Extending a lower bound as orbitals are added: 8 electrons in 7 orbitals of 2-azabutadiene with its C1–H6 bond stretched to 2.65 Å

2-azabutadiene (C₃H₅N, SMILES C=CN=C, with its heavy atoms numbered from the left), with its C1–H6 bond stretched from 1.08 to 2.65 Å. Bond lengths in Å: C1–C2 1.33; C1–H5 1.08. We keep 8 electrons in 7 localized RHF/cc-pVDZ orbitals, and freeze the other 22. Filled in the mean field: 1 = σ(C1–H5), 2 = sp(N), 3 = π(C1–C2), 4 = σ(C1–H6). Empty: 5 = σ*(C1–H6), 6 = π*(C1–C2), 7 = σ*(C1–H5).

Let a_p and b_p remove an up and a down electron from orbital p, and E_pq = a_p†a_q + b_p†b_q. Then H = Σ h_pq E_pq + ½ Σ (pq|rs) (E_pq E_rs − δ_qr E_ps) is defined by these rounded integrals, with h_pq = h_qp and (pq|rs) = (qp|rs) = (rs|pq). Any others are set to zero. That can drop small repulsion integrals, apart from their mean field, which we add to h. With that and the rounding, this H is only a model of the active space. Energies are in millihartree.
h11 = −3109, h22 = −2416, h33 = −2652, h44 = −2141, h55 = −2307, h66 = −2362, h77 = −2151, h12 = −5, h13 = 2, h14 = −3, h15 = −16, h17 = −285, h23 = 22, h25 = −10, h26 = −45, h27 = 10, h34 = −2, h36 = −214, h45 = −515, h47 = −48, h57 = −8, h67 = −8
(11|11) = 703, (11|22) = 168, (11|33) = 389, (11|44) = 292, (11|55) = 377, (11|66) = 384, (11|77) = 641, (22|22) = 723, (22|33) = 246, (22|44) = 164, (22|55) = 177, (22|66) = 291, (22|77) = 167, (33|33) = 459, (33|44) = 265, (33|55) = 335, (33|66) = 459, (33|77) = 373, (44|44) = 391, (44|55) = 404, (44|66) = 260, (44|77) = 282, (55|55) = 468, (55|66) = 332, (55|77) = 363, (66|66) = 494, (66|77) = 368, (77|77) = 643
(13|13) = 24, (14|14) = 20, (15|15) = 29, (16|16) = 28, (17|17) = 149, (26|26) = 21, (35|35) = 11, (36|36) = 130, (37|37) = 13, (45|45) = 165, (47|47) = 16, (56|56) = 12, (57|57) = 23, (67|67) = 17
(11|14) = −30, (11|15) = −19, (11|17) = 26, (11|23) = 17, (11|26) = 29, (11|36) = 115, (11|45) = 139, (11|47) = 42, (11|57) = −18, (22|17) = 18, (22|25) = 10, (22|26) = −78, (22|27) = −10, (22|36) = −53, (22|45) = 29, (22|57) = −11, (33|17) = 74, (33|26) = 30, (33|36) = 11, (33|45) = 113, (33|57) = −30, (44|14) = 21, (44|15) = 17, (44|17) = 45, (44|26) = 13, (44|36) = 52, (44|45) = −25, (44|47) = −13, (44|57) = 10, (55|14) = 20, (55|15) = 16, (55|17) = 83, (55|23) = 11, (55|26) = 20, (55|36) = 78, (55|45) = 35, (55|47) = −10, (66|17) = 78, (66|26) = 27, (66|36) = −21, (66|45) = 112, (66|57) = −26, (77|14) = −31, (77|15) = −17, (77|23) = 15, (77|26) = 27, (77|36) = 105, (77|45) = 130, (77|47) = 42, (77|57) = −21
(13|16) = 25, (13|37) = 15, (13|67) = 17, (14|15) = 22, (14|17) = 24, (14|57) = 12, (15|57) = 19, (16|37) = 16, (16|67) = 19, (17|36) = 38, (17|45) = 43, (17|47) = −19, (17|57) = −10, (23|36) = 19, (26|45) = 11, (35|56) = 10, (36|45) = 41, (37|67) = 15, (45|47) = 17, (45|57) = −21, (47|57) = 10

We have numbered the empty orbitals roughly in order of falling occupation, from a preliminary diagonalization of the whole active space. We begin with orbitals 1 to 5, dropping every term of H that has another, and then bring back the others one at a time. H, E₀, the operators and the sums over orbitals always refer to the orbitals kept so far.

E₀ is the lowest energy of this finite-basis H for 8 electrons with total spin 0. ⟨H⟩ is linear in the moments γ_pq = ⟨E_pq⟩ and Γ(pq|rs) = ⟨E_pq E_rs⟩ − δ_qr γ_ps, the spin-free one- and two-electron reduced density matrices (RDMs). As H is real, we can take the state to be real, with γ_pq = γ_qp and Γ(pq|rs) = Γ(rs|pq) = Γ(qp|sr). Minimizing ⟨H⟩ over all values of the moments that meet a chosen set of necessary conditions is a semidefinite program, and gives a lower bound (the variational 2-RDM method, or bootstrap).

Our operators are the excitations E_pq, the triplet excitations M_pq = √6 b_p†a_q, the singlet pairs S_pq = b_q a_p + b_p a_q, the triplet pairs T_pq = √6 a_q a_p, the hole pairs S† and T†, and c_p = √2 a_p and c†. The square roots only clear fractions. Averaging a state over all directions of its spin leaves γ and Γ unchanged, so we always do so, for trial states too. Then γ and Γ determine the averages of our operators' products. Normal ordering gives
⟨E_pq†E_rs⟩ = δ_pr γ_qs + Γ(qp|rs)
⟨M_pq†M_rs⟩ = 3δ_pr γ_qs − Γ(qp|rs) − 2Γ(qs|rp)
⟨S_pq†S_rs⟩ = Γ(pr|qs) + Γ(ps|qr)
For holes, add 2δ_pq w_rs + 2δ_rs w_pq − δ_ps w_rq − δ_rq w_ps to each Γ(pq|rs), where w = δ − γ.

The N-representability conditions that we impose are:
- Sum rules, two for the number of electrons and one for the total spin: Σ γ_pp = 8, Σ_r Γ(pq|rr) = 7γ_pq and Σ_r Γ(pr|rq) = −2γ_pq.
- Box bounds: 0 ≤ γ_pp ≤ 2, 0 ≤ Γ(pp|qq) ≤ 4, and any other γ is within ±1 and Γ within ±2.
- ⟨A†A⟩ ≥ 0 for each single operator A above.
- The square O†O has ⟨O†O⟩ ≥ 0 for every real combination O of the operators in a chosen basis, so that their moment matrix ⟨A†B⟩ is positive semidefinite. It has a block for each type of operator, and the constant 1 counts as type E. Complete blocks give the P (S, T), Q (S†, T†) and G (E, M) conditions. With only two holes, as at the start, Q alone would already be exact.

This H is small enough to diagonalize, so we do that first. To make a trial state, we take the main kets of the exact lowest state, and optimize and round their amplitudes. This trial state, which we don't normalize, gives an upper bound. In its kets, pq creates the singlet pair a_p†b_q† + a_q†b_p†, and pp creates a_p†b_p†.
ψ = 20|11 22 33 44⟩ − 8|11 22 33 55⟩ + |11 22 33 45⟩
Its energy is U ≈ −12416.240, and its correlation energy, counted from its first ket, is 64. The orbitals hold 2.00, 2.00, 2.00, 1.72 and 0.28 electrons. By the gap we mean U minus the lower bound, and by a gain or loss a rise or fall of the lower bound. We also solve with complete blocks beforehand, and use that bound and E₀ to judge our progress and decide when to stop.

We start with an empty basis. The bound is then −14906.

At each step we look for single operators or small groups that would rule out the current minimizer, and shortlist them, mainly by cheap estimates that use ψ. We try each candidate by solving again, and keep the one that raises the bound most per operator. Those that we show or work through are picked afterwards: the winner, and a sample that favours large gains and violations. Choices are made before rounding, and ties or very near ties are broken arbitrarily. Gains, losses and computed bounds follow from the rounded gaps, so a very small gain or loss shows as zero. Moments, matrix entries, weights and other diagnostics are each rounded from unrounded values, so they can disagree in the last digits, or show as zero when small. Numbers are computed in floating point unless they are called proved. Proved bounds are rounded outwards, and the windows between them come from the printed numbers, as do percentages. By the minimizer we mean the optimal moments, taken near their analytic centre if they aren't unique.

The dual solution is a certificate: it writes ⟨H⟩ as the bound plus nonnegative terms, such as weighted squares. A term's slack is its value in ψ, so the slacks add up to the gap and show where the bound, or ψ, falls short. In a tight certificate, an operator's square can therefore have a large weight only if the operator nearly annihilates ψ. A certificate's split into squares isn't unique, so squares that we quote in different places can come from different splits.

Step 1. The gap is 2490. We try 22 candidates, and show 8.
Terms with most slack, taking at most one from each block: 197(2 − Γ(44|45)) has 377; 131(2 + Γ(11|45)) has 275; 165(2 + Γ(45|45)) has 217.
(a) The minimizer has Γ(11|45) = −2 (0.10 in ψ; coefficient 278 in ⟨H⟩, counting every term with this moment), Γ(14|51) = −2 (−0.05 in ψ; coefficient 44 in ⟨H⟩), γ44 = 2, γ45 = 0.29, γ55 = 0, Γ(11|44) = 4, Γ(11|55) = 0, Γ(14|41) = −2 and Γ(15|51) = 0. For O = M14 − M15,
⟨O†O⟩ = [3γ44 − 2Γ(11|44) − Γ(14|41)] + [3γ55 − 2Γ(11|55) − Γ(15|51)] − 2[3γ45 − 2Γ(11|45) − Γ(14|51)] = 0.00 + 0.00 − 13.74 = −13.74, against 0 in ψ.
Adding M14 and M15 would constrain Γ(11|45) and Γ(14|51), whose box-bound terms have slack 275 + 86 = 361. They gain 508.
(b) The minimizer has Γ(44|45) = 2 (0.09 in ψ; coefficient −50 in ⟨H⟩), Γ(44|44) = 2, Γ(44|55) = 0 and Γ(45|54) = 0. For O = M44 + 0.6 M54,
⟨O†O⟩ = [3γ44 − 3Γ(44|44)] + 0.36[3γ44 − 2Γ(44|55) − Γ(45|54)] − 3.6Γ(44|45) = 0.00 + 2.16 − 7.20 = −5.04, against 1.6 in ψ.
Adding M44 and M54 would constrain Γ(44|45), whose box-bound term has slack 377. They gain 343.
Gains from other candidates: M11, M15 and M45 → 351; M22 and M25 → 57; M41, M44 and M45 → 486; S44, S45 and S55 → 746; S14† and S15† → 330; S44† and S55† → 268.
We keep M14 and M15. Since M14 puts an electron into the nearly full σ(C1–H5), it nearly annihilates ψ, and its square averages to about 0 there. The new certificate has M14 in the square of M14 − 0.89 M15, with weight 50, and its cross terms with M14 supply 178 of the coefficient 278 of Γ(11|45) in ⟨H⟩.

Step 2. The gap is 1982. We try 23 candidates, and show 11.
(a) The minimizer has Γ(13|44) = −1.59 (0.00 in ψ; coefficient 0 in ⟨H⟩), γ44 = 2, Γ(11|44) = 4, Γ(14|41) = −2, Γ(14|43) = 1.41, Γ(33|44) = 4 and Γ(34|43) = −2. For O = M14 − M34,
⟨O†O⟩ = [3γ44 − 2Γ(11|44) − Γ(14|41)] + [3γ44 − 2Γ(33|44) − Γ(34|43)] + 2[2Γ(13|44) + Γ(14|43)] = 0.00 + 0.00 − 3.54 = −3.54, against 0 in ψ.
Adding M34 gains 0.
(b) The minimizer has Γ(33|45) = −2 (0.10 in ψ; coefficient 226 in ⟨H⟩) and Γ(34|53) = −2 (−0.05 in ψ; coefficient 0 in ⟨H⟩). For A = S34† and B = S35†,
⟨A†A⟩ = 2 − γ33 − γ44 + Γ(33|44) + Γ(34|43) = 0
⟨A†B⟩ = −γ45 + Γ(33|45) + Γ(34|53) = −4.13, ⟨B†B⟩ = 2 − γ33 − γ55 + Γ(33|55) + Γ(35|53) = 0
So O = A + B has ⟨O†O⟩ = −8.3, against 0 in ψ.
Adding S34† and S35† would constrain Γ(33|45) and Γ(34|53), whose box-bound terms have slack 264 + 59 = 323. They gain 150.
(c) The minimizer has Γ(11|14) = 2 (0.00 in ψ; coefficient −60 in ⟨H⟩), γ11 = 2, γ14 = 0.29 and Γ(11|11) = 2. For O = M11 + M14,
⟨O†O⟩ = [3γ11 − 3Γ(11|11)] + [3γ44 − 2Γ(11|44) − Γ(14|41)] + 2[3γ14 − 3Γ(11|14)] = 0.00 + 0.00 − 10.26 = −10.26, against 0 in ψ.
Adding M11 would constrain Γ(11|14) and Γ(11|15), whose box-bound terms have slack 122 + 85 = 207. It gains 207.
Gains from other candidates: E33, E45 and E54 → 455; E45 and E54 → 247; M22 → 0; M41 → 128; M44 and M45 → 340; M51 → 140; S34 and S35 → 138; S44† and S45† → 214.
We keep M11, which flips the spin in σ(C1–H5). The new certificate has M11 in the square of M11 + 0.59 M14 + 0.41 M15, with weight 20.

In tables, O combines the new operators, and perhaps some already in the basis, so that its square has a negative average at the minimizer.

Steps 3 to 17, showing only what we keep:
step | gap | add | O | ⟨O†O⟩ | in ψ | gain
3 | 1775 | M44, M54 | M44 − 0.9 M14 + 0.6 M54 | −19 | 1.6 | 394
4 | 1381 | M45 | M15 − M45 | −8.4 | 0.82 | 301
5 | 1080 | M41 | M14 − M41 | −11 | 0.8 | 180
6 | 900 | M55 | M15 − M55 | −12 | <0.1 | 203
7 | 697 | E22, E33, E45 | E45 − 0.7 E22 + 0.7 E33 | −5.3 | 0.28 | 309
8 | 388 | M51 | M15 − 0.8 M51 | −7.8 | 3.3 | 58
9 | 330 | M22, M25 | M22 − M25 | −17 | 0 | 57
10 | 273.1 | M13, M21, M31 | M13 − M31 + 0.5 M21 | −14 | 0 | 89.3
11 | 183.8 | M23 | M13 + M23 | −5.8 | 0 | 49.7
12 | 134.1 | M35 | M25 − 0.9 M35 | −4.6 | 0 | 53.8
13 | 80.3 | E54 | E45 + E54 + 0.9 E33 − 0.7 E22 | −1.4 | 0.88 | 26.9
14 | 53.4 | M32 | M22 − 0.8 M32 | −1.4 | 0 | 17.2
15 | 36.2 | M53 | M35 − 0.8 M53 | −6.7 | 3.3 | 17.0
16 | 19.17 | E44 | E45 − 0.8 E44 + 0.7 E54 + 0.6 E33 | −0.84 | 0.40 | 10.02
17 | 9.15 | E14 | E14 − 0.4 E33 + 0.4 E44 | −0.091 | 0.089 | 3.26

With 24 operators added, the gap is 5.89. We stop here to keep the program small. We try removing each operator in turn, but drop none.

The sum-of-squares certificate for the conditions that we chose, rounded to rational numbers and verified in exact arithmetic, proves E₀ ≥ −12422.14.

With the trial state, we have proved −12422.14 ≤ E₀ ≤ −12416.24, a window of 5.90, or 9.2% of ψ's correlation energy. Our earlier diagonalization gave E₀ ≈ −12416.76, so the lower bound is off by 5.38 and the upper by 0.52.

Now bring back orbital 6, π*(C1–C2). That can lower E₀, so the last lower bound need not hold.

As before, we first diagonalize H, solve with complete blocks, and make a trial state:
ψ = 200|11 22 33 44⟩ − 76|11 22 33 55⟩ − 35|11 22 44 66⟩ + 14|11 22 55 66⟩ + 12|11 22 33 45⟩ − 6|11 22 36 45⟩ − 5|11 22 36 44⟩ + 4|11 22 36 55⟩ − 3|22 33 44 66⟩ − 2|11 22 44 55⟩ − 2|11 22 45 66⟩ + 2|11 23 44 66⟩ − 2|11 26 33 44⟩ − 2|11 26 33 45⟩ + 2|11 26 33 55⟩ − 2|11 33 44 66⟩ − 2|22 33 44 55⟩ − |11 23 55 66⟩
Its energy is U ≈ −12443.812, and its correlation energy, counted from its first ket, is 92. The orbitals hold 2.00, 2.00, 1.94, 1.74, 0.26 and 0.07 electrons, each rounded separately.

With the basis that we have, the bound is −15805.

No operator in the basis acts on the new orbital yet. So for as long as box bounds account for over 30% of the gap, we try whole classes of operators that do, and keep the class that gains most per operator if it closes at least a fifth of the gap. The gap is 3361.
Terms with most slack: 182(2 − Γ(22|26)) has 368; 167(2 − Γ(22|36)) has 351.
The off-diagonal moments that lower the minimizer's energy most, relative to ψ, are Γ(45|66) = −2 (0.00 in ψ; coefficient 224 in ⟨H⟩), Γ(11|36) = −2 (−0.10 in ψ; coefficient 230 in ⟨H⟩), Γ(22|26) = 2 (−0.02 in ψ; coefficient −156 in ⟨H⟩) and Γ(36|55) = −2 (−0.03 in ψ; coefficient 156 in ⟨H⟩).
add | gain
E16, E26, E36, E46, E56 | 908
E16, E26, E36, E46, E56, E61, E62, E63, E64, E65, E66 | 1943
E61, E62, E63, E64, E65 | 716
M16, M26, M36, M46, M56 | 1766
M16, M26, M36, M46, M56, M61, M62, M63, M64, M65, M66 | 2515
M61, M62, M63, M64, M65 | 1157
S16, S26, S36, S46, S56, S66 | 270
S16†, S26†, S36†, S46†, S56†, S66† | 253
T16, T26, T36, T46, T56 | 0
T16†, T26†, T36†, T46†, T56† | 0
We keep M16, M26, M36, M46 and M56.

The gap is 1595.
Terms with most slack: 130(2 + Γ(36|36)) has 216; 82(2 + Γ(36|54)) has 168.
Off the diagonal, the energy is lowered most by Γ(11|45) = −1.40 (0.13 in ψ; coefficient 278 in ⟨H⟩), Γ(11|36) = −1.75 (−0.10 in ψ; coefficient 230 in ⟨H⟩), Γ(45|66) = −1.67 (0.00 in ψ; coefficient 224 in ⟨H⟩) and Γ(36|55) = −2 (−0.03 in ψ; coefficient 156 in ⟨H⟩).
add | gain
E16, E26, E36, E46, E56 | 624
E16, E26, E36, E46, E56, E61, E62, E63, E64, E65, E66 | 1093
E61, E62, E63, E64, E65 | 540
M61, M62, M63, M64, M65 | 541
M61, M62, M63, M64, M65, M66 | 749
S16, S26, S36, S46, S56, S66 | 87
S16†, S26†, S36†, S46†, S56†, S66† | 165
T16, T26, T36, T46, T56 | 26
T16†, T26†, T36†, T46†, T56† | 67
We keep M61, M62, M63, M64, M65 and M66.

Steps 1 to 9, showing only what we keep:
step | gap | add | O | ⟨O†O⟩ | in ψ | gain
1 | 846 | E36 | E36 + 0.8 E45 − 0.6 E22 | −4.4 | 1.8 | 380
2 | 466 | E11 | E11 − E22 + E36 | −3.6 | 0.07 | 174
3 | 291.7 | E66 | E45 + E66 + 0.9 E54 − 0.7 E44 | −2.1 | 1.8 | 101.8
4 | 189.9 | E26 | E26 + 0.9 E45 | −3.0 | 0.24 | 84.4
5 | 105.5 | 1 | E36 − 0.7 E22 − 0.6 E66 + 1.6 | −0.35 | 0.11 | 64.6
6 | 40.9 | E63 | E36 + 0.7 E45 + 0.4 E54 + 0.4 E63 | −0.29 | 0.10 | 23.3
7 | 17.56 | E15 | E15 + 0.5 E44 − 0.4 E33 | −0.13 | 0.14 | 2.95
8 | 14.61 | E23 | E23 + 0.3 E11 − 0.3 E33 | −0.022 | 0.0072 | 1.36
9 | 13.25 | E62 | E26 + 0.2 E45 + 0.16 E54 + 0.08 E62 | −0.0060 | 0.019 | 1.45

Step 10. The gap is 11.80. We try 29 candidates, and show 11.
(a) The minimizer has Γ(15|15) = −0.12 (−0.02 in ψ; coefficient 29 in ⟨H⟩) and Γ(14|14) = −0.026 (0.006 in ψ; coefficient 20 in ⟨H⟩). For A = S44†, B = S11† and C = S55†,
⟨A†A⟩ = 4 − 4γ44 + 2Γ(44|44) = 0.46
⟨A†B⟩ = 2Γ(14|14) = −0.05, ⟨B†B⟩ = 4 − 4γ11 + 2Γ(11|11) = 0
⟨A†C⟩ = 2Γ(45|45) = −1.32, ⟨B†C⟩ = 2Γ(15|15) = −0.25, ⟨C†C⟩ = 4 − 4γ55 + 2Γ(55|55) = 3.39
So O = A + 0.9B + 0.4C has ⟨O†O⟩ = −0.32, against 0.002 in ψ.
Adding S11†, S44† and S55† gains 2.60.
(b) The minimizer has Γ(24|44) = −0.20 (0.00 in ψ; coefficient 0 in ⟨H⟩), γ44 = 1.73, Γ(22|44) = 3.44, Γ(24|42) = −1.72 and Γ(44|44) = 1.69. For O = M24 − 0.9 M44,
⟨O†O⟩ = [3γ44 − 2Γ(22|44) − Γ(24|42)] + 0.81[3γ44 − 3Γ(44|44)] + 5.4Γ(24|44) = 0.03 + 0.10 − 1.08 = −0.95, against 0.03 in ψ.
Adding M24 gains 0.33.
(c) The minimizer has Γ(35|35) = −0.35 (−0.02 in ψ; coefficient 11 in ⟨H⟩), Γ(56|56) = −0.07 (0.00 in ψ; coefficient 12 in ⟨H⟩), Γ(33|33) = 1.88, Γ(36|36) = −0.38, Γ(55|55) = 0.29 and Γ(66|66) = 0.08. For O = S66 + 0.5 S55 + 0.3 S33,
⟨O†O⟩ = 2Γ(66|66) + 0.5Γ(55|55) + 0.18Γ(33|33) + 2Γ(56|56) + 1.2Γ(36|36) + 0.6Γ(35|35) = 0.160 + 0.145 + 0.338 − 0.140 − 0.456 − 0.210 = −0.163, against 0.18 in ψ.
Adding S33, S55 and S66 gains 1.02.
Gains from other candidates: E12 → 0.31; E21 → 0.33; E24 → 0.27; E42 → 0.00; M34 → 0.06; M42 → 0.00; S11† and S66† → 1.18; T14† and T24† → 0.32.
We keep S11†, S44† and S55†. To see why S44† and S55† go together, note that S44†|11 22 33 55⟩ = S55†|11 22 33 44⟩. These kets have amplitudes −76 and 200 in ψ, so they cancel in S44† + 0.38 S55†. Its square averages to 0.0012 in ψ, against 0.50 for S44† alone. The new certificate has S55† in the square of S44† + 0.65 S11† + 0.4 S55†, with weight 23, and its cross terms with S55† supply 37 of the coefficient 165 of Γ(45|45) in ⟨H⟩.

Step 11. The gap is 9.20. We try 31 candidates, and show 11.
Slack in each block or other part of the certificate, leaving out any that rounds to zero: single operators 0.1, E 2.0, M 7.0, S† 0.1.
Terms with most slack: the square of M35 − 0.9 M56 + 0.27 M16 − 0.2 M53 + … with weight 6.5 has 2.4; the square of E36 − 0.68 E22 + 0.61 E45 + 1.16 + … with weight 128 has 1.0.
(a) The minimizer has Γ(35|35) = −0.32 (−0.02 in ψ; coefficient 11 in ⟨H⟩) and Γ(46|46) = −0.22 (0.00 in ψ; coefficient 0 in ⟨H⟩). For A = S33†, B = S44†, C = S55† and D = S66†,
⟨A†A⟩ = 4 − 4γ33 + 2Γ(33|33) = 0.15
⟨A†B⟩ = 2Γ(34|34) = 0, ⟨B†B⟩ = 4 − 4γ44 + 2Γ(44|44) = 0.52
⟨A†C⟩ = 2Γ(35|35) = −0.65, ⟨B†C⟩ = 2Γ(45|45) = −1.33, ⟨C†C⟩ = 4 − 4γ55 + 2Γ(55|55) = 3.42
⟨A†D⟩ = 2Γ(36|36) = −0.76, ⟨B†D⟩ = 2Γ(46|46) = −0.45, ⟨C†D⟩ = 2Γ(56|56) = −0.12, ⟨D†D⟩ = 4 − 4γ66 + 2Γ(66|66) = 3.81
So O = A + 0.9B + 0.5C + 0.3D has ⟨O†O⟩ = −0.81, against 0.14 in ψ.
Adding S33† and S66† gains 3.21, and separately they gain 0.18 and 0.82.
(b) The minimizer has Γ(14|15) = −0.033 (0.001 in ψ; coefficient 44 in ⟨H⟩), γ11 = 1.993, γ44 = 1.73, γ55 = 0.28, Γ(11|11) = 1.987, Γ(44|55) = 0.03 and Γ(45|54) = 0.00. For O = S11† + 0.9 S45†,
⟨O†O⟩ = [4 − 4γ11 + 2Γ(11|11)] + 0.81[2 − γ44 − γ55 + Γ(44|55) + Γ(45|54)] + 3.6Γ(14|15) = 0.002 + 0.016 − 0.119 = −0.101, against 0.020 in ψ.
Adding S45† gains 1.22.
Gains from other candidates: E21 → 0.40; M12 → 0.41; M24 → 0.39; S33, S55 and S66 → 0.94; S35† → 0.14; S66† → 0.82; T14† and T24† → 0.40; c1† and c2† → 0.32; c1†, c2† and c4† → 0.32.
We keep S33† and S66†. Note that S33†|11 22 44 66⟩ = S66†|11 22 33 44⟩. These kets have amplitudes −35 and 200 in ψ, so they cancel in S33† + 0.17 S66†. Its square averages to 0.0005 in ψ, against 0.12 for S33† alone. The new certificate has S66† in the square of S33† + 0.83 S11† + 0.22 S66† + 0.09 S55† + …, with weight 31, and its cross terms with S66† supply 27 of the coefficient 130 of Γ(36|36) in ⟨H⟩.

With 25 operators added, the gap is 5.99. We stop here to keep the program small. We try removing each operator in turn, and drop M21 and M64, which add little. The gap is then 6.08.

The sum-of-squares certificate for the conditions that we chose, rounded to rational numbers and verified in exact arithmetic, proves E₀ ≥ −12449.90.

With the trial state, we have proved −12449.90 ≤ E₀ ≤ −12443.81, a window of 6.09, or 6.6% of ψ's correlation energy. Our earlier diagonalization gave E₀ ≈ −12444.03, so the lower bound is off by 5.87 and the upper by 0.22.

Now bring back orbital 7, σ*(C1–H5).

As before, we first diagonalize H, solve with complete blocks, and make a trial state:
ψ = 200|11 22 33 44⟩ − 82|11 22 33 55⟩ − 35|11 22 44 66⟩ − 16|22 33 44 77⟩ + 15|11 22 55 66⟩ − 14|11 22 33 57⟩ + 13|11 22 33 45⟩ + 7|22 33 55 77⟩ − 5|11 22 36 44⟩ − 5|11 22 36 45⟩ + 4|11 22 36 55⟩ + 4|13 22 44 67⟩ − 4|17 22 33 45⟩ + 3|11 22 33 47⟩ − 3|11 22 33 77⟩ − 3|14 22 33 77⟩ + 3|17 22 33 55⟩ − 3|22 33 44 66⟩ + 3|22 44 66 77⟩ − 2|11 22 45 66⟩ + 2|11 22 57 66⟩ + 2|11 23 44 66⟩ − 2|11 26 33 45⟩ + 2|11 26 33 55⟩ − 2|11 33 44 66⟩ − 2|13 22 55 67⟩ + 2|14 22 33 55⟩ − 2|22 33 44 55⟩ + |17 22 45 66⟩ − |22 33 45 77⟩
Its energy is U ≈ −12468.440, and its correlation energy, counted from its first ket, is 116. The orbitals hold 1.98, 2.00, 1.94, 1.69, 0.30, 0.07 and 0.03 electrons, each rounded separately.

With the basis that we have, the bound is −17088.

The gap is 4620.
Slack by part: box bounds 4496, single operators 14, E 33, M 67, S† 10.
Off the diagonal, the energy is lowered most by Γ(17|55) = −2 (−0.02 in ψ; coefficient 166 in ⟨H⟩), Γ(17|66) = −2 (0.00 in ψ; coefficient 156 in ⟨H⟩) and Γ(17|33) = −2 (−0.02 in ψ; coefficient 148 in ⟨H⟩).
add | gain
E17, E27, E37, E47, E57, E67 | 2313
E17, E27, E37, E47, E57, E67, E71, E72, E73, E74, E75, E76, E77 | 4070
E71, E72, E73, E74, E75, E76 | 2005
M17, M27, M37, M47, M57, M67 | 2953
M17, M27, M37, M47, M57, M67, M71, M72, M73, M74, M75, M76, M77 | 4297
M71, M72, M73, M74, M75, M76 | 2384
S17, S27, S37, S47, S57, S67, S77 | 580
S17†, S27†, S37†, S47†, S57†, S67†, S77† | 1552
T17, T27, T37, T47, T57, T67 | 96
T17†, T27†, T37†, T47†, T57†, T67† | 30
We keep M17, M27, M37, M47, M57 and M67.

The gap is 1667.
Terms with most slack: 149(2 + Γ(17|17)) has 275; 108(2 + Γ(17|66)) has 215.
Off the diagonal, the energy is lowered most by Γ(17|55) = −2 (−0.02 in ψ; coefficient 166 in ⟨H⟩), Γ(17|66) = −2 (0.00 in ψ; coefficient 156 in ⟨H⟩) and Γ(17|33) = −2 (−0.02 in ψ; coefficient 148 in ⟨H⟩).
add | gain
E17, E27, E37, E47, E57, E67 | 720
E17, E27, E37, E47, E57, E67, E71, E72, E73, E74, E75, E76, E77 | 1614
E71, E72, E73, E74, E75, E76 | 557
M71, M72, M73, M74, M75, M76 | 1098
M71, M72, M73, M74, M75, M76, M77 | 1344
S17, S27, S37, S47, S57, S67, S77 | 311
S17†, S27†, S37†, S47†, S57†, S67†, S77† | 811
T17, T27, T37, T47, T57, T67 | 32
T17†, T27†, T37†, T47†, T57†, T67† | 0
We keep M71, M72, M73, M74, M75, M76 and M77.

Step 1. The gap is 323. We try 29 candidates.
Slack by part: single operators 4, E 52, M 230, S† 37.
Terms with most slack: the square of M17 − 0.42 M15 + 0.39 M45 + 0.34 M54 + … with weight 51 has 95; the square of E36 − 0.99 E22 + 0.69 E45 + 2.38 + … with weight 77 has 32.
Off the diagonal, the energy is lowered most by Γ(45|77) = −0.49 (0.00 in ψ; coefficient 260 in ⟨H⟩), Γ(17|66) = −0.80 (0.00 in ψ; coefficient 156 in ⟨H⟩), Γ(36|77) = −0.54 (0.00 in ψ; coefficient 210 in ⟨H⟩) and Γ(17|45) = −1.33 (−0.07 in ψ; coefficient 86 in ⟨H⟩).
As a check, we then solve for each operator not yet in block E, with these gains: E12 → 0; E13 → 0; E16 → 0; E17 → 180; E21 → 0; E24 → 0; E25 → 0; E27 → 0; E31 → 0; E32 → 2; E34 → 0; E35 → 0; E37 → 0; E41 → 4; E42 → 0; E43 → 0; E46 → 0; E47 → 14; E51 → 2; E52 → 0; E53 → 0; E55 → 150; E56 → 0; E57 → 50; E61 → 0; E64 → 0; E65 → 0; E67 → 0; E71 → 165; E72 → 0; E73 → 0; E74 → 72; E75 → 65; E76 → 0; E77 → 150.
The best of these is also the best of our candidates. We keep E17, which moves an electron from σ*(C1–H5) to σ(C1–H5). Since E17 puts an electron into the nearly full σ(C1–H5), it nearly annihilates ψ, and its square averages to only 0.017 there. The new certificate has E17 in the square of E17 + 0.81 E45 + 0.74 E54 + 0.68 E33 + …, with weight 40, and its cross terms with E17 supply 60 of the coefficient 86 of Γ(17|45) in ⟨H⟩.

Step 2. The gap is 142.9. We try 30 candidates, and show 10.
Slack by part: single operators 5, E 32, M 92, S† 14.
(a) The minimizer has Γ(33|33) = 1.46 (1.93 in ψ) and γ77 = 0.37 (0.03 in ψ). For A = S17†, B = S33† and C = S66†,
⟨A†A⟩ = 2 − γ11 − γ77 + Γ(11|77) + Γ(17|71) = 0
⟨A†B⟩ = 2Γ(13|73) = −0.16, ⟨B†B⟩ = 4 − 4γ33 + 2Γ(33|33) = 0.24
⟨A†C⟩ = 2Γ(16|76) = −0.21, ⟨B†C⟩ = 2Γ(36|36) = −0.67, ⟨C†C⟩ = 4 − 4γ66 + 2Γ(66|66) = 2.80
So O = A + 0.8B + 0.2C has ⟨O†O⟩ = −0.29, against 0.019 in ψ.
Adding S17† gains 9.2.
(b) The minimizer has Γ(36|55) = 0.34 (−0.03 in ψ; coefficient 156 in ⟨H⟩) and Γ(14|55) = −0.37 (−0.02 in ψ; coefficient 40 in ⟨H⟩). For A = E36, B = E14, C = E55 and D = E33,
⟨A†A⟩ = γ66 + Γ(36|63) = 0.09
⟨A†B⟩ = Γ(14|63) = 0.07, ⟨B†B⟩ = γ44 + Γ(14|41) = 0.15
⟨A†C⟩ = Γ(36|55) = 0.34, ⟨B†C⟩ = Γ(14|55) = −0.37, ⟨C†C⟩ = γ55 + Γ(55|55) = 1.11
⟨A†D⟩ = γ36 + Γ(33|36) = −0.06, ⟨B†D⟩ = Γ(14|33) = 0.02, ⟨C†D⟩ = Γ(33|55) = 1.14, ⟨D†D⟩ = γ33 + Γ(33|33) = 3.13
So O = A − 0.9B − 0.7C + 0.3D has ⟨O†O⟩ = −0.56, against 0.43 in ψ.
Adding E55 gains 87.4.
Gains from other candidates: E31 → 0.0; E55 and E77 → 87.4; E71 → 20.7; E77 → 87.4; S17 and S36 → 17.1; S15† → 1.0; S77† → 24.4; T45 and T57 → 5.3.
We keep E55, which counts the electrons in σ*(C1–H6). The sum E44 + E55 counts the electrons in σ(C1–H6) and σ*(C1–H6) together, and that number fluctuates much less than its parts: its variance is 0.010 in ψ, against 0.50 for E55 alone. The new certificate has E55 in the square of E55 + 0.99 E44 + 0.26 E17 − 5.62 + …, with weight 272, and its cross terms with E55 supply 139 of the coefficient 166 of Γ(17|55) in ⟨H⟩.

Step 3. The gap is 55.5. We try 31 candidates, and show 7.
Slack by part: E 17, M 35, S† 4.
Off the diagonal, the energy is lowered most by Γ(17|17) = −0.34 (−0.16 in ψ; coefficient 149 in ⟨H⟩), Γ(17|36) = −0.28 (−0.04 in ψ; coefficient 76 in ⟨H⟩), Γ(17|45) = −0.19 (−0.07 in ψ; coefficient 86 in ⟨H⟩) and Γ(33|45) = 0.07 (0.12 in ψ; coefficient 226 in ⟨H⟩).
add | O | ⟨O†O⟩ | in ψ | gain
E71 | E17 + 0.9 E36 + 0.3 E63 + 0.3 E71 | −0.10 | 0.13 | 12.4
M21 | M11 + M21 | −0.46 | 0.014 | 0.5
M24 | M24 + 0.9 M14 | −0.26 | 0.034 | 0.0
S15, S17, S36 | S17 + 0.9 S36 − 0.3 S15 | −0.13 | 0.016 | 3.4
S45†, S77† | S11† + S45† + 0.2 S77† | −0.43 | 0.092 | 9.5
S77† | S11† + 0.8 S33† + 0.3 S66† + 0.3 S77† | −0.23 | 0.27 | 5.4
T15†, T45†, T47† | T45† + 0.4 T15† + 0.4 T47† | −0.18 | 0.043 | 2.4
We keep E71, which moves an electron from σ(C1–H5) to σ*(C1–H5).

Steps 4 to 12, showing only what we keep:
step | gap | add | O | ⟨O†O⟩ | in ψ | gain
4 | 43.1 | E75 | E14 − 0.9 E66 − 0.8 E33 + 0.8 E44 + 0.7 E55 + 0.7 E75 | −0.15 | 0.10 | 7.4
5 | 35.7 | S45† | S45† + 0.8 S11† | −0.24 | 0.051 | 4.2
6 | 31.5 | S77† | S11† + 0.8 S33† + 0.3 S66† + 0.2 S77† | −0.11 | 0.14 | 4.2
7 | 27.33 | S57† | S44† − 0.6 S45† + 0.4 S55† + 0.2 S57† | −0.072 | 0.016 | 3.13
8 | 24.20 | S47† | S45† + 0.5 S11† + 0.3 S47† − 0.2 S44† + 0.1 S77† | −0.027 | 0.025 | 1.45
9 | 22.75 | E57 | E57 + 0.9 E14 + 0.9 E15 − 0.2 E33 + 0.2 E44 + 0.2 E75 | −0.022 | 0.040 | 0.75
10 | 22.00 | E74 | (no short one found with round coefficients and a sizeable violation) | – | – | 0.82
11 | 21.18 | E47 | E26 − E47 | −1.8 | 0.01 | 2.27
12 | 18.91 | S17† | S17† + 0.8 S33† + 0.6 S45† + 0.2 S66† + 0.1 S55† | −0.032 | 0.034 | 0.70

Step 13. The gap is 18.21. We try 48 candidates, and show 4.
Terms with most slack: the square of M17 + 0.54 M11 + 0.18 M44 + 0.16 M77 + … with weight 83 has 2.3; the square of E17 + 0.98 E36 − 0.9 E22 + 3.25 + … with weight 110 has 2.2.
Off the diagonal, the energy is lowered most by Γ(36|36) = −0.38 (−0.34 in ψ; coefficient 130 in ⟨H⟩), Γ(17|17) = −0.190 (−0.157 in ψ; coefficient 149 in ⟨H⟩) and Γ(36|45) = −0.14 (−0.08 in ψ; coefficient 82 in ⟨H⟩).
Gains from some candidates: E41 → 0.28; M21 → 0.23; M21, M24 and M34 → 0.54; T45† and T47† → 0.23.
A larger group can help where its members can't. So when progress is slow, we may also add many of a block's operators at once, and repeatedly drop those that the certificate needs least. Of the groups along the way that are small enough for one step (never over 14) and keep over 15% of the gain that the pruning starts with, we take the one that gains most per operator. Blocks that are hardly violated or lack fewer than four operators are left out. A dash means that the operators added gain too little to be worth pruning, or that pruning left no such group.
block | lowest eigenvalue if complete | missing operators | gain from all | group left by pruning | its gain | per operator
E | −0.14 | 28 | 5.40 | E13, E31, E76, E77 | 1.79 | 0.45
M | −0.51 | 9 | 1.02 | M21, M24, M33, M34, M43, M64 | 0.96 | 0.16
S | −0.28 | 28 | 4.38 | S11, S13, S33, S36, S45, S55, S66, S67, S77 | 3.14 | 0.35
S† | −0.17 | 18 | 3.59 | S13†, S22†, S26†, S36†, S67† | 2.32 | 0.46
T | −0.14 | 21 | 0.79 | T15, T17, T26, T36, T45, T47, T57 | 0.71 | 0.10
T† | −0.16 | 21 | 1.60 | T15†, T17†, T24†, T26†, T34†, T36†, T45†, T47† | 0.79 | 0.10
c† | −0.027 | 7 | 0.10 | – | – | –
We keep S13†, S22†, S26†, S36† and S67†.

With 30 operators added, the gap is 15.89. We stop here to keep the program small. We try removing each operator in turn, and drop M46, M53, M61, M62, M72, M73 and S26†, which add little. The gap is then 16.80.

The sum-of-squares certificate for the conditions that we chose, rounded to rational numbers and verified in exact arithmetic, proves E₀ ≥ −12485.24. These are some of its main squares:
weight | operator | slack
453 | E22 + 0.85 E66 + 0.82 E33 − 5.31 + … | 1.0
333 | E17 + 0.18 E55 + 0.15 E66 − 0.68 + … | 1.1
155 | E36 + 0.35 E55 + 0.28 E44 − 0.65 + … | 0.7
73 | E45 − 0.59 E44 + 0.52 E66 + 0.47 E33 + … | 0.7
36 | S44† + 0.41 S55† + 0.19 S17† − 0.15 S33† + … | 0.2
The sum E33 + E66 counts the electrons in π(C1–C2) and π*(C1–C2) together, and that number fluctuates much less than its parts: its variance is 0.0017 in ψ, against 0.12 for E66 alone.

With the trial state, we have proved −12485.24 ≤ E₀ ≤ −12468.43, a window of 16.81, or 14% of ψ's correlation energy. Our earlier diagonalization gave E₀ ≈ −12469.92, so the lower bound is off by 15.32 and the upper by 1.49.

Here is a summary, with the gaps that complete blocks would leave, alone and with the T1 and T2 conditions (⟨O†O + OO†⟩ ≥ 0 for every cubic O):
orbitals | operators kept | gap | with P, Q and G | with T1 and T2 too
5 | 24 | 5.89 | 0.517 | 0.517
6 | 47 | 6.08 | 1.732 | 0.270
7 | 70 | 16.80 | 6.65 | 1.649